Closed-form bounds for a 16-site piece of the square lattice in the Hubbard model

The sites, with one orbital each, lie on a square grid:

 1   2   3   4   5
 6       7   8   9  10  11
12  13  14          15  16

The 19 nearest-neighbour bonds are 1–2–3–4–5, 7–8–9–10–11, 12–13–14, 15–16, 1–6, 3–7, 4–8, 5–9, 6–12, 7–14, 10–15 and 11–16. The Hamiltonian is H = −t Σ hᵢⱼ + U Σ nᵢ↑nᵢ↓, where hᵢⱼ = Σσ (c†ᵢσ cⱼσ + h.c.) hops along a bond. Here t = 1 and U = 2.4, so energies are in units of t.

We bracket E₀, the lowest energy of this finite lattice model with 16 electrons, from the bond graph and its spectrum. Working figures are rounded, while bounds come from interval arithmetic.

Bounds are rounded outwards (lower ones down, upper ones up), and working figures to the nearest. Gaps and percentages come from the printed bounds, and a percentage after “at least” is rounded down.

The graph is bipartite, with the eight sites 1, 3, 5, 8, 10, 12, 14 and 16 on one sublattice and eight on the other, so by Lieb's theorem the ground state has spin 0. Its adjacency matrix A has two zero eigenvalues, and the others are ±x, where y = x² solves y⁷ − 19y⁶ + 137y⁵ − 476y⁴ + 828y³ − 665y² + 186y − 14 = 0. So x = 2.6353, 2.1324, 1.8051, 1.4582, 1.2978, 0.5658 and 0.3445. Dropping the repulsion gives E₀ ≥ −2Σx ≥ −20.479.

At half filling the repulsion equals 1.2Σ(nᵢ − 1)². Give each site all of its repulsion and half of each hop. Its d neighbours act as one orbital with hopping √d/2, so that star's lowest energy is 0.6 − √(0.36 + d). With 10 of degree 2 and six of degree 3, E₀ ≥ −10×0.9363 − 6×1.2331 = −16.7616.

Langer and Mattis's bound splits H − 9.6 by spin, into two copies of Tσ + 0.6Σsᵢ(nᵢσ − ½), where Tσ is one spin's hopping and sᵢ = 2nᵢ,−σ − 1 = ±1 is conserved. With s the diagonal matrix of those signs, each is at least −½tr√(A² + 0.36 − 0.6(As + sA)). Changing sign on one sublattice reverses only the last term, so by concavity it can be dropped:
E₀ ≥ 9.6 − tr√(A² + 0.36) ≈ 9.6 − 2(2.7027 + 2.2152 + 1.9022 + 1.5768 + 1.4298 + 0.8247 + 0.6919) − 2×0.6 = −14.2866, and the certified bound is E₀ ≥ −14.287.

For upper bounds, let the two spins fill the negative levels of −A with opposite staggered potentials ±Δ. At Δ = 0.7, with ω = √(x² + Δ²), each eigenvalue ±x contributes −x²/ω to the hopping energy and Δ/ω to the total staggered moment.

x | eigenvalues | ω | x²/ω | Δ/ω
2.6353 | 2 | 2.7267 | 2.5470 | 0.2567
2.1324 | 2 | 2.2444 | 2.0260 | 0.3119
1.8051 | 2 | 1.9361 | 1.6830 | 0.3616
1.4582 | 2 | 1.6175 | 1.3146 | 0.4328
1.2978 | 2 | 1.4745 | 1.1423 | 0.4747
0.5658 | 2 | 0.9001 | 0.3557 | 0.7777
0.3445 | 2 | 0.7802 | 0.1521 | 0.8972
0.0000 | 2 | 0.7000 | 0.0000 | 1.0000

The hopping energy is −18.4414, and the moment per site is m = 0.56408. Each site's double occupancy is (1 − mᵢ²)/4, and uneven moments only lower the total, so this spin-density wave's repulsion is at most 9.6(1 − m²) ≈ 6.5454, and E₀ ≤ −11.895. A self-consistent unrestricted determinant reaches −11.939, with |n↑ − n↓| = 0.69 (11, 15), 0.63 (16), 0.61 (5), 0.56 (8), 0.52 (14), 0.51 (2, 4, 10), 0.50 (1, 6, 12, 13), 0.46 (3), 0.45 (7) and 0.44 (9) on the sites in brackets.

A product of singlets puts the two-electron ground state on 1–6, 2–3, 4–8, 5–9, 7–14, 10–15, 11–16 and 12–13 (1.2 − √5.44 = −1.1324 each). The other 11 bonds average to zero, so E₀ ≤ −9.059.

With the unrestricted determinant, −14.287 ≤ E₀ ≤ −11.939, a gap of 20% of that state's binding energy from separate sites. A matrix-product state of bond dimension 200 reaches −12.965, so at least 43% of that gap is on the upper side. Redoing the closed-form constructions at other U gives:

U | E₀ ≥ | ≤ spin-density wave | ≤ product of singlets | gap to the best of these
0.5 | −18.845 | −18.518 | −14.124 | 1.8%
1 | −17.424 | −16.594 | −12.492 | 5.0%
2 | −15.081 | −13.083 | −9.888 | 15%
4 | −11.702 | −8.410 | −6.627 | 39%
8 | −7.787 | −4.594 | −3.777 | 70%
16 | −4.458 | −2.354 | −1.969 | 89%